A Landau-level droplet of six bosons at L = 32 with V₀, V₂ and V₄ repulsion: bounds from smaller clusters

Six bosons in the plane are restricted to one Landau level, with orbitals of angular momentum 0, 1, 2, … and total angular momentum L = 32, which leaves 1,540 states. A pair of relative angular momentum m (even) has the energy V_m = 1 at m = 0, 0.5 at m = 2, 0.25 at m = 4 and 0 beyond. Bound the least interaction energy E.

Bounds are rounded outwards (lower ones down, upper ones up), the certificate's constant down, and the first term of each S(x) up. Gaps come from the printed numbers.

The energy is Σ V_m n_m, where n_m ≥ 0 is the mean number of pairs with that m, so conditions on the n_m bound it from below. The m of the 15 pairs sum to 6/2 times the part of L that isn't in the centre of mass, so Σ m n_m ≤ 6·32/2 = 96, a mean m ≤ 32/5. That allows n₆ = 15, so it gives only E ≥ 0.

The guiding-centre structure factor at wave number √x is a mean square. Averaged over directions, that says S(x) = 3 exp(x/2) + Σ n_m L_m(x) ≥ 0, with Laguerre's L_m. With the first term rounded up, that optimum has S(0.6) ≈ 4.05 + 15·(−0.543) ≈ −4.1. Imposing it at 19 points up to x = 5 gives 1.79, at n₀ ≈ 1.79, n₆ ≈ 11.72, n₁₆ ≈ 0.566 and n₁₈ ≈ 0.924 (rounded afterwards). The rounded certificate is V_m ≥ 0.4674 − 0.03288 m + 0.4877 L_m(0.5) + 0.04486 L_m(0.6) for m = 0, 2, …, 32, so E ≥ 15·0.4674 − 0.03288·96 − 0.4877·3.86 − 0.04486·4.05 ≥ 1.79.

Clusters give another bound. Let e_k(M) be the least energy of k particles with angular momentum M. Any k of the six have the same energy per pair as the whole, and a mean internal M ≤ 32(k − 1)/5, so the lower convex hull of e_k over all M ≤ 32 bounds that energy. Only M near the mean are listed, but the hull also takes in the others, bounded by diagonalization or by the hull for k − 1.
k = 3, mean M ≤ 64/5: for M = 8 to 17, e₃ ≥ 0.8437, 0.5856, 0.5856, 0.5833, 0.2267, 0.2267, 0.2267, 0.0532, 0.0532, 0.0532. The hull rests on M = 12 and 15, so E ≥ (15/3)·[(11/15)·0.2267 + (4/15)·0.0532] ≥ 0.90.
k = 4, mean M ≤ 96/5: for M = 15 to 24, e₄ ≥ 1.2941, 1.0911, 1.0911, 0.9792, 0.9094, 0.6552, 0.6552, 0.5991, 0.5991, 0.3417. The hull rests on M = 16 and 20, so E ≥ (15/6)·[(1/5)·1.0911 + (4/5)·0.6552] ≥ 1.85.
k = 5, mean M ≤ 128/5: for M = 21 to 30, e₅ ≥ 2.2453, 2.1522, 1.9758, 1.8462, 1.694, 1.6693, 1.6146, 1.4301, 1.3408, 1.24. The hull rests on M = 25 and 30, so E ≥ (15/10)·[(22/25)·1.694 + (3/25)·1.24] ≥ 2.45.

From above, the best single configuration, in the orbitals 0² 8⁴ (exponents are occupations), has n₀, n₂, …, n₁₄ ≈ 2.24, 2.38, 4.88, 2.21, 0.51, 0.46, 0.51, 0.63 and, from all its unrounded n_m, E ≤ 4.66. Diagonalization gives 1.47, 1.51, 2.28, 4.33, 2.56, 1.07, 0.62, 0.37 and E ≤ 2.80.
bound | largest matrix | E ≥ | gap/2.80 | time
pairs | 1 | 0.00 | 100% | –
pairs and S(x) | 1 | 1.79 | 36% | 10 ms
k = 3 | 33 | 0.90 | 68% | 10 ms
k = 4 | 206 | 1.85 | 34% | 40 ms
k = 5 | 831 | 2.45 | 13% | 0.5 s

For L = 29 to 34, the best of these methods, rerun at each L, put E in [2.86, 3.28], [2.72, 3.00], [2.57, 2.94], [2.45, 2.80], [2.35, 2.76], [2.24, 2.59].